Magnetization steps of spins 3/2 on a 13-site fragment of the kagome lattice

All 13 sites have spin s = 3/2. H = Σ J Sᵢ·Sⱼ over 16 bonds:
J = 1 on 1–2, 1–3, 2–4, 3–5, 4–6, 5–6, 5–7, 6–7, 7–8, 7–9, 8–9, 8–10, 9–11, 10–12, 11–13, 12–13
Bound the lowest energy E(S) of each total spin. With M the total Sᶻ, which M are provably the ground state's in H − hM?

Bounds on E(S) are rounded outwards (lower ones down, upper ones up), and the largest ε is rounded up. Gaps, steps and percentages come from the printed numbers.

The polarized state has E(39/2) = 16×2.25 = 36. A magnon Σ uᵢS⁻ᵢ lowers this by ε if εuᵢ = Σⱼ J sⱼ(uᵢ − uⱼ). Here Σⱼ J sⱼ is 3 on {1,2,3,4,10,11,12,13}, 4.5 on {5,6,8,9} and 6 on {7}, which leads to ε(ε³ − (15/2)ε² + (27/2)ε − 27/8)(ε³ − (27/2)ε² + (99/2)ε − 351/8)(ε³ − (27/2)ε² + 54ε − 459/8)² = 0. The largest ε is the top root of ε³ − (27/2)ε² + (99/2)ε − 351/8, just under 7.9951. With each spin split into 2s spins 1/2, magnons are bosons whose hard cores and SᶻSᶻ repulsion (J > 0) only raise the energy, so E(39/2 − k) ≥ 36 − 7.9951k, and ε is the saturation field.

For S = 35/2, split H − 7M into solvable pieces, whose minima add up to a lower bound. S(A) sums the spins on the sites A, and a ⊗ b → c gives the sizes of two spins and of their sum. M′ is a piece's own M:
  0.5 S₁·S₃ − 1.5M′ is least at 3/2 ⊗ 3/2 → 2: 0.5×(−0.75) − 1.5×2 = −3.375; likewise S₂·S₄, S₁₀·S₁₂ and S₁₁·S₁₃
  S₃·S₅ − 3M′ is least at 3/2 ⊗ 3/2 → 2: −0.75 − 3×2 = −6.75; likewise S₄·S₆, S₈·S₁₀ and S₉·S₁₁
  0.5 S₁·S(2,3) − 2.5M′ is least at 3/2 ⊗ 3 → 9/2: 0.5×4.5 − 2.5×(9/2) = −9; likewise S₂·S(1,4), S₁₂·S(10,13) and S₁₃·S(11,12)
  0.5 S(5,6,7)² − 3.5M′ is least at spin 5/2: 0.5×8.75 − 3.5×(5/2) = −4.375; likewise S(7,8,9)²
Bonds in several pieces get their full J: 2×0.5 = 1 on 1–2, 1–3 (and bonds equivalent by symmetry). The pieces' fields total 2×2.5 + 1.5 = 6.5 on 1, 2, 12, 13; 3 + 2.5 + 1.5 = 7 on 3, 4, 10, 11; 3.5 + 3 = 6.5 on 5, 6, 8, 9; 2×3.5 = 7 on 7. The field missing on single spins costs at most 8×0.5×(3/2) = 6. Subtract the squares' s(s+1) terms, 11.25. The sum is −4×3.375 − 4×6.75 − 4×9 − 2×4.375 − 6 − 11.25 = −102.5, so at M = S, E(S) ≥ −102.5 + 7S.

A moment bound minimizes ⟨H⟩ requiring only ⟨O†O⟩ ≥ 0 for spin polynomials O of a given degree (at degree 3, scalars and vectors on connected sites), and that S² acts as S(S+1) in the moments used. From degree 2 it also uses two facts about a sector's lowest state: ⟨[H, Sᵢ·Sⱼ×Sₖ]⟩ = 0, and ⟨[O, [H, O]]⟩ ≥ 0 for O = Σ c Sᵢ·Sⱼ. At S = 35/2 the sizes are 18 (<0.1 s), 507 (0.5 s) and 1195 (2 s) moments. Certified bounds on E(S), with the pieces retuned for each S:
S | multiplets | magnons ≥ | pieces ≥ | degree 1 ≥ | degree 2 ≥ | degree 3 ≥ | trial ≤
37/2 | 12 | 28.004 | 27.300 | 12.025 | 27.952 | 28.004 | 28.005
35/2 | 78 | 20.009 | 20.153 | 5.858 | 20.922 | 21.081 | 21.094
33/2 | 364 | 12.014 | 14.000 | 0.024 | 14.604 | 14.982 | 15.280
31/2 | 1352 | 4.019 | 8.000 | −5.477 | 8.701 | 9.161 | 9.591
29/2 | 4212 | −3.976 | 2.000 | −10.644 | 3.164 | 3.673 | 4.254
27/2 | 11,362 | −11.971 | −4.000 | −15.478 | −2.021 | −1.478 | −0.907
25/2 | 27,092 | −19.966 | −10.000 | −19.979 | −6.858 | −6.302 | −5.612
23/2 | 57,915 | −27.961 | −15.000 | −24.146 | −11.349 | −10.797 | −10.098
21/2 | 112,112 | −35.956 | −19.000 | −27.980 | −15.495 | −14.957 | −14.204
19/2 | 197,912 | −43.951 | −23.000 | −31.480 | −19.297 | −18.782 | −18.047
17/2 | 320,112 | −51.947 | −27.000 | −34.647 | −22.752 | −22.267 | −21.495
15/2 | 475,696 | −59.942 | −31.000 | −37.481 | −25.863 | −25.409 | −24.774
13/2 | 649,936 | −67.937 | −35.000 | −39.981 | −28.627 | −28.203 | −27.502
11/2 | 815,112 | −75.932 | −38.000 | −42.148 | −31.041 | −30.643 | −30.104
9/2 | 933,712 | −83.927 | −40.000 | −43.981 | −33.104 | −32.726 | −32.106
7/2 | 966,602 | −91.922 | −41.334 | −45.481 | −34.812 | −34.448 | −34.001
5/2 | 884,520 | −99.917 | −41.667 | −46.648 | −36.152 | −35.802 | −35.268
3/2 | 679,172 | −107.912 | −42.000 | −47.481 | −37.078 | −36.774 | −36.434
1/2 | 369,512 | −115.907 | −42.000 | −47.980 | −37.569 | −37.299 | −37.049

Relative to the spectrum's width, about 36 + 37.049 = 73.049, the worst gaps to the trial energies are 108% for magnons (at S = 1/2), 11% for pieces (at S = 11/2), 22% for degree 1 (at S = 37/2), 1.8% for degree 2 (at S = 21/2) and 1.1% for degree 3 (at S = 17/2).

M = S is lowest wherever its trial energy − hS is below the lower bound − hS′ of every other spin S′. That proves these steps below saturation:
  M = 1/2 between h = 0 and −36.774 + 37.049 = 0.275
  M = 35/2 between h = 21.094 − 14.982 = 6.112 and 28.004 − 21.094 = 6.91
  M = 37/2 between h = 28.005 − 21.081 = 6.924 and 36 − 28.005 = 7.995
The widest of these, at 37/39 of the full M, spans 13% of the saturation field. The table leaves M = 3/2, 5/2, 7/2, 9/2, 11/2, 13/2, 15/2, 17/2, 19/2, 21/2, 23/2, 25/2, 27/2, 29/2, 31/2 and 33/2 undecided.